A random-field ferromagnet on the square lattice, repeating every 20 sites

The infinite square lattice consists of the integer points (x, y), with metric R² = x² + y². Spins σ = ±1 have H = −Σ J σσ′ − Σ η σ, with bonds on the pairs at R² = 1. The couplings have periods (5,0) and (0,4). Counting x from 0 along each row, the rows y = 0 to 3 of a cell are abcde, fghij, klmno, pqrst. Two letters name a bond, which may cross into the next cell. Unless listed, J = 1 and η = 0.

Sample 1: η = −1 on o, q; η = 2 on b; η = −4 on j, p, s; η = 4 on a.
Sample 2: η = −2 on r; η = 3 on h, k, l, m; η = −4 on d, i; η = 4 on t.
Sample 3: η = −2 on k, o; η = −4 on p; η = 4 on c.
Sample 4: η = −1 on q, t; η = 1 on b, h; η = −2 on g; η = 2 on p; η = 3 on c, k; η = −4 on j, l, r; η = 4 on n.

Bound each sample's ground-state energy per cell, E₀, over all configurations of the infinite lattice.

Per cell, E = −S + 2W, where S is the sum of the strengths |J| and |η|, and W is that sum over the broken (positive) terms. A path of bonds between opposite fields, written [a…b], must break a bond or an end's field. If such paths are weighted so that those through each term add to at most its strength, their total weight is at most W. Those tried here repeat no letter and have at most 6 terms.

Sample 1 has S = 60. Its shortest candidates have 3 terms ([ap], [bq]), and the best weights give W ≥ 2. Breaking ap, bq in every cell would pay for these, but gives [afj] no break. Allowing up to 4, 5 terms (8, 29 candidates) gives 4, 6.
The certificate puts weight 1 on [ap], [abq], [aej], [afko], [bgfj], [bcds]. So E₀ ≥ −60 + 2·6 = −48.
Setting σ = −1 on the whole cell breaks a, b (a single letter is a field), so W = 6 and E₀ = −48. The shortest paths proved 33% of W.

Sample 2 has S = 66. Its shortest candidates have 3 terms ([hi], [mr]), and the best weights give W ≥ 2. Breaking hi, mr in every cell would pay for these, but gives [dst] no break. Allowing up to 4, 5 terms (13, 40 candidates) gives 7, 8.
The certificate puts weight 1 on [hi], [mr], [dst], [det], [dch], [inm], [lqr], [ijfk]. So E₀ ≥ −66 + 2·8 = −50.
Setting σ = −1 only on d, i breaks cd, de, ds, hi, ij, in, r, so W = 8 and E₀ = −50. The shortest paths proved 25% of W.

Sample 3 has S = 52. Its shortest candidates have 5 terms ([cbap], [cbqp], [crqp]), and the best weights give W ≥ 2. Breaking ab, pq in every cell would pay for these, but gives [chmno] no break. Allowing up to 6 terms (31 candidates) gives 4.
The certificate puts weight 1 on [crqp], [cbap], [chgfk], [cdejo]. So E₀ ≥ −52 + 2·4 = −44.
Setting σ = +1 only on c breaks bc, cd, ch, cr, so W = 4 and E₀ = −44. The shortest paths proved 50% of W.

Sample 4 has S = 70. Its shortest candidates have 3 terms ([bg], [bq], [cr], [gh], [kl], [pq], [pt]), and the best weights give W ≥ 6. Breaking bg, cr, gh, kl, pt, q in every cell would pay for these, but gives [bql] no break. Allowing up to 4, 5 terms (38, 103 candidates) gives 13, 14.
The certificate puts weight 1 on [bg], [cr], [kl], [pt], [chg], [hmr], [jon], [jfk], [jin], [kpq], [lmn], [nsr], [cbqr], [jeap]. So E₀ ≥ −70 + 2·14 = −42.
Setting σ = −1 on the whole cell breaks b, c, h, k, n, p, so W = 14 and E₀ = −42. The shortest paths proved 43% of W. A ground state can break terms with spare strength only at zero density, and here these are ab, af, cd, de, di, ds, et, fg, gl, hi, ko, lq, ot, st, l.

All this took 0.2 s, with the cell's paths already listed.